Sums of squares for a spin-½ chain with XX, XZ, ZX and YY terms

Each site n ∈ ℤ has a spin ½, with Pauli matrices Xₙ, Yₙ, Zₙ, and

H = Σₙ [−XₙXₙ₊₁ + 0.5 (XₙZₙ₊₁ + ZₙXₙ₊₁) − 1.5 YₙYₙ₊₁].

Bound the ground-state energy per site, e, by writing H as a constant plus squares.

Bounds are rounded outwards (lower ones down, upper ones up). Gaps come from the printed numbers, unless stated otherwise.

Term by term, e ≥ −3.5. Anticommuting terms do better, with a term shared among its translates where that helps: (0.25X₁Z₂ + 0.25X₂Z₃)² = 0.125 and (−X₁X₂ + 0.5Z₁X₂ − 1.5Y₂Y₃)² = 3.5, so e ≥ −√0.125 − √3.5 ≥ −2.225.

A square A†A has a nonnegative mean, and a Pauli string's lies in [−1, 1]. Write ≃ for equality once summed over translates.
A = 4 − 3Y₁Y₂ − 2X₂X₃ + X₂Z₃ + Z₂X₃ has A†A = 31 − 24Y₁Y₂ − 16X₂X₃ + 8X₂Z₃ + 2Y₂Y₃ + 8Z₂X₃ ≃ 31 − 16X₁X₂ + 8X₁Z₂ − 22Y₁Y₂ + 8Z₁X₂.
The summand of H is then ≃ 0.0625 A†A − 1.9375 − 0.125 Y₁Y₂, so e ≥ −1.9375 − 0.125 = −2.0625.

A better choice:
B = 2Y₁ − 3Y₂ + 6Y₃ − 7Y₄ − 3iX₄X₅ − 3iZ₄X₅ has B†B = 116 − 12Y₁Y₂ − 36Y₂Y₃ − 84Y₃Y₄ − 42X₄X₅ + 42Z₄X₅ + 24Y₁Y₃ + 42Y₂Y₄ − 28Y₁Y₄ ≃ 116 − 42X₁X₂ − 132Y₁Y₂ + 42Z₁X₂ + 66Y₁Y₃ − 28Y₁Y₄.
C = 2 − 3iY₁ + 2iY₂ + 11iY₃ − 7iY₄ − 6X₂X₃ − 6X₂Z₃ − 2Y₂Y₃ has C†C = 263 − 12Y₁Y₂ − 156X₂X₃ + 108X₂Z₃ + 36Y₂Y₃ + 48Z₂X₃ − 154Y₃Y₄ − 66Y₁Y₃ − 28Y₂Y₄ + 42Y₁Y₄ ≃ 263 − 156X₁X₂ + 108X₁Z₂ − 130Y₁Y₂ + 48Z₁X₂ − 94Y₁Y₃ + 42Y₁Y₄.
The summand of H is then ≃ 0.0066 B†B + 0.00463 C†C − 1.98329 − 0.00052 X₁X₂ − 0.00004 X₁Z₂ − 0.0269 Y₁Y₂ + 0.00056 Z₁X₂ − 0.00038 Y₁Y₃ − 0.00966 Y₁Y₄, so e ≥ −2.02135, after subtracting the sizes of the leftover strings.

Matrix-product states of bond dimension χ give e ≤ −1.755 (χ = 2), −1.818 (χ = 4), −1.832 (χ = 8) and −1.834 (χ = 16 to 32). From its unrounded means, the best has ⟨B†B⟩ = 8.5 and ⟨C†C⟩ = 26. With their weights these contribute 0.056 + 0.120 = 0.176 to its excess of about 0.187 over −2.02135, and the leftover strings the rest. The best product state found has −1.500, which puts the correlation energy at about 0.334. Gaps to −1.834 below are fractions of that.

A semidefinite program finds the best squares built from all strings, of limited length, in a window of sites, with leftover terms of H bounded by their size:

most factors | most sites spanned | window | strings | e ≥ | gap | time
1 | 1 | 4 | 13 | −2.915 | 324% | 0.02 s
1 | 1 | 12 | 37 | −2.915 | 324% | 0.03 s
2 | 2 | 4 | 40 | −2.030 | 59% | 0.02 s
2 | 2 | 10 | 112 | −1.903 | 21% | 0.2 s
2 | 3 | 6 | 100 | −1.918 | 25% | 0.1 s
3 | 3 | 4 | 112 | −2.030 | 59% | 0.08 s
3 | 3 | 6 | 208 | −1.913 | 24% | 0.6 s
2 | 3 | 10 | 184 | −1.878 | 13% | 1 s
3 | 3 | 8 | 304 | −1.875 | 12% | 3 s
3 | 4 | 6 | 397 | −1.913 | 24% | 2 s

So −1.875 ≤ e ≤ −1.834. The lower bound comes from the row (3, 3, 8), by a separate certificate that is not printed. The row (2, 2, 10) falls from −1.903 to −1.946 when the squares may not use Xₙ anywhere, −1.942 without Zₙ, −1.937 without XₙYₙ₊₁, −1.937 without YₙXₙ₊₁, −1.905 without ZₙYₙ₊₁, −1.905 without YₙZₙ₊₁ and −1.905 without Yₙ. Dropping XₙZₙ₊₁ alone widens its unrounded gap by under 2%. Other strings, which it uses no more than these, were not tested.

uncertified mean | best row's optimum | trial state
XₙXₙ₊₁ | 0.406 | 0.357
XₙZₙ₊₁ | −0.350 | −0.314
ZₙXₙ₊₁ | −0.350 | −0.314
YₙYₙ₊₁ | 0.746 | 0.775
YₙYₙ₊₂ | 0.537 | 0.586
YₙYₙ₊₃ | 0.515 | 0.560